Onsager's lower bound for Lr⁴⁰⁺

The lawrencium ion Lr⁴⁰⁺ has 63 electrons and a fixed nucleus, with H = Σᵢ(−½∇ᵢ² − 103/rᵢ) + W (continuum, nonrelativistic, atomic units), where W sums 1/rᵢⱼ over 1953 pairs. Bound its lowest energy E by replacing W with a one-electron potential.

Bounds are rounded outwards (lower ones down, upper ones up). Gaps and percentages come from the printed numbers.

The Hartree–Fock determinant [Kr] 4d¹⁰ 4f¹⁴ 5s² 5p ²P° gives E ≤ −32752. Its repulsion, 8822, is a spherical Hartree energy of 9287 less X = 465 for exchange and self-interaction. Dropping W leaves hydrogenic shells with 2, 8, 18, 32 and 3 electrons, so E ≥ −103²(2/2 + 8/8 + 18/18 + 32/32 + 3/50) ≥ −43073.

Smear each electron into a unit cloud ∝ exp(−|x − xᵢ|²/s²). By Newton's theorem two clouds repel by at most 1/rᵢⱼ, and the 63 clouds minus any screening charge σ have positive Coulomb energy, a square that we drop. If σ is a sum of Gaussians with charges q and radii a,

W ≥ Σᵢu(rᵢ) − D,  u(r) = Σq erf(r/√(a² + s²))/r − 1/(√(2π)s),  D = ΣΣqq′/√(π(a² + a′²)).

The electrons are now independent, so E is at least the sum of the 63 lowest levels of −½∇² − 103/r + u, less D. One Gaussian, with q = 55.4, a = 0.15 and s = 0.041, makes u = 55.4 erf(r/√0.024181)/r − 1/(0.041√(2π)) and D = 55.4²/(0.15√(2π)) ≤ 8162.79. Sturm counts bound the levels from below, per electron: 1s² −4913.80, 2s² −954.47, 2p⁶ −948.79, 3s² −283.64, 3p⁶ −274.90, 3d¹⁰ −255.65, 4s² −125.12, 4p⁶ −119.77, 4d¹⁰ −108.24, 4f¹⁴ −88.40, 5s² −75.43, 5p −72.90, so E ≥ −25715.08 − 8162.79 ≥ −33878.

Mean radii run from 0.015 to 0.57, so let each electron take, at each r, the allowed s that makes u largest. Each row refits the parameters (the first four rows start from the later ones), and its gap is measured from −32752.

Gaussians in σ | total charge | allowed widths | E ≥ | gap | gap/X | seconds
1 | 55.4 | 0.041 | −33878 | 1126 | 2.42 | 0.5
5 | 62.98 | 0.034 | −33553 | 801 | 1.72 | 0.6
5 | 63 | 0.02, 0.06 | −33318 | 566 | 1.22 | 1
5 | 62.89 | 0.017, 0.036, 0.079 | −33258 | 506 | 1.09 | 0.8
1 | 54.1 | all | −33684 | 932 | 2.00 | 0.4
2 | 61.4 | all | −33236 | 484 | 1.04 | 0.6
3 | 62.1 | all | −33203 | 451 | 0.970 | 1
4 | 62.6 | all | −33200 | 448 | 0.963 | 2
5 | 63 | all | −33199 | 447 | 0.961 | 2

Of the first row's gap, more Gaussians alone remove 29%, free widths alone 17%, and both 60%.

With the single width 0.034, (q, a) = (0.88, 0.037), (4.8, 0.044), (14.5, 0.089), (35.6, 0.23), (7.2, 0.39) gives D ≤ 8822.18 and, per electron, the lower bounds 1s² −4839.35, 2s² −913.83, 2p⁶ −899.82, 3s² −278.61, 3p⁶ −268.10, 3d¹⁰ −244.60, 4s² −114.88, 4p⁶ −109.44, 4d¹⁰ −98.23, 4f¹⁴ −82.16, 5s² −65.69, 5p −63.16, so E ≥ −24730.58 − 8822.18 ≥ −33553.

The last row's (q, a) = (1.6, 0.014), (5.1, 0.037), (14.4, 0.092), (34.8, 0.23), (7.1, 0.44) gives D ≤ 9101.50 (the unrounded sum of self-energies near 72.9, 280, 899, 2101, 45.7 and cross terms near 233, 279, 273, 29.1, 836, 860, 92.5, 2283, 257, 562). At a few radii, with one term for each Gaussian and the smeared electron's self-energy last, adding the terms as rounded:

r | best s | u(r) | screened charge 103 − ru
0.01 | 0.010 | 94 + 147 + 175 + 170 + 18 − 40 = 564 | 97.4
0.02 | 0.013 | 69 + 135 + 172 + 170 + 18 − 31 = 533 | 92.3
0.05 | 0.022 | 31.8 + 91.8 + 157.0 + 167.3 + 18.1 − 18.1 = 447.9 | 80.6
0.1 | 0.035 | 16.0 + 50.7 + 122.3 + 158.9 + 17.8 − 11.4 = 354.3 | 67.6
0.2 | 0.059 | 8.0 + 25.5 + 71.3 + 133.4 + 16.9 − 6.8 = 248.3 | 53.3
0.5 | 0.16 | 3.20 + 10.20 + 28.80 + 68.79 + 12.34 − 2.49 = 120.84 | 42.6
1 | 0.40 | 1.60 + 5.10 + 14.39 + 34.72 + 6.98 − 1.00 = 61.79 | 41.2

Its lowest levels, beside those of the bare nucleus:

subshell | electrons | −103²/2n² | level ≥ | running sum
1s | 2 | −5305 | −4754.95 | −9509.90
2s | 2 | −1326 | −893.51 | −11296.92
2p | 6 | −1326 | −871.52 | −16526.04
3s | 2 | −589 | −273.59 | −17073.22
3p | 6 | −589 | −262.18 | −18646.30
3d | 10 | −589 | −240.43 | −21050.60
4s | 2 | −332 | −109.60 | −21269.80
4p | 6 | −332 | −104.00 | −21893.80
4d | 10 | −332 | −93.38 | −22827.60
4f | 14 | −332 | −78.54 | −23927.16
5s | 2 | −212 | −57.46 | −24042.08
5p | 1 | −212 | −54.82 | −24096.90

So E ≥ −24096.90 − 9101.50 ≥ −33199, and the gap of 447 is 1.4% of the upper bound's size and 5.1% of the repulsion. Deleting each Gaussian in turn, without refitting, costs 70, 332, 1128, 2335 and 47.

Evaluating each step in the determinant splits the gap (uncertified):

source | first row | last row
smearing | 503 | 195
square: clouds about their spherical mean | 313 | 247
square: that mean minus σ | 264 | 1
the rest: orbital relaxation, mesh and rounding | 46 | 4

The hole energy, u minus the potential of σ, stands in for exchange. Per electron:

orbital | ⟨r⟩ | s there | exchange | hole energy | ratio
1s | 0.015 | 0.012 | −36.4 | −55.4 | 1.5
2s | 0.061 | 0.025 | −15.3 | −26.5 | 1.7
2p | 0.051 | 0.022 | −15.3 | −29.5 | 1.9
3s | 0.15 | 0.047 | −8.04 | −14.5 | 1.8
3p | 0.14 | 0.044 | −7.90 | −15.3 | 1.9
3d | 0.12 | 0.039 | −7.77 | −16.2 | 2.1
4s | 0.31 | 0.087 | −4.37 | −7.95 | 1.8
4p | 0.31 | 0.087 | −4.20 | −8.12 | 1.9
4d | 0.30 | 0.084 | −3.94 | −8.24 | 2.1
4f | 0.28 | 0.078 | −3.63 | −8.36 | 2.3
5s | 0.56 | 0.19 | −1.43 | −3.90 | 2.7
5p | 0.57 | 0.19 | −1.48 | −3.90 | 2.6

Summed over the determinant's electrons, hole energies overshoot exchange by 38, 108, 142, 140 and 7.4 in shells n = 1, 2, 3, 4 and 5. The gap is 8.4 times the 5p orbital's binding energy, 53.3, far too coarse for ionization energies.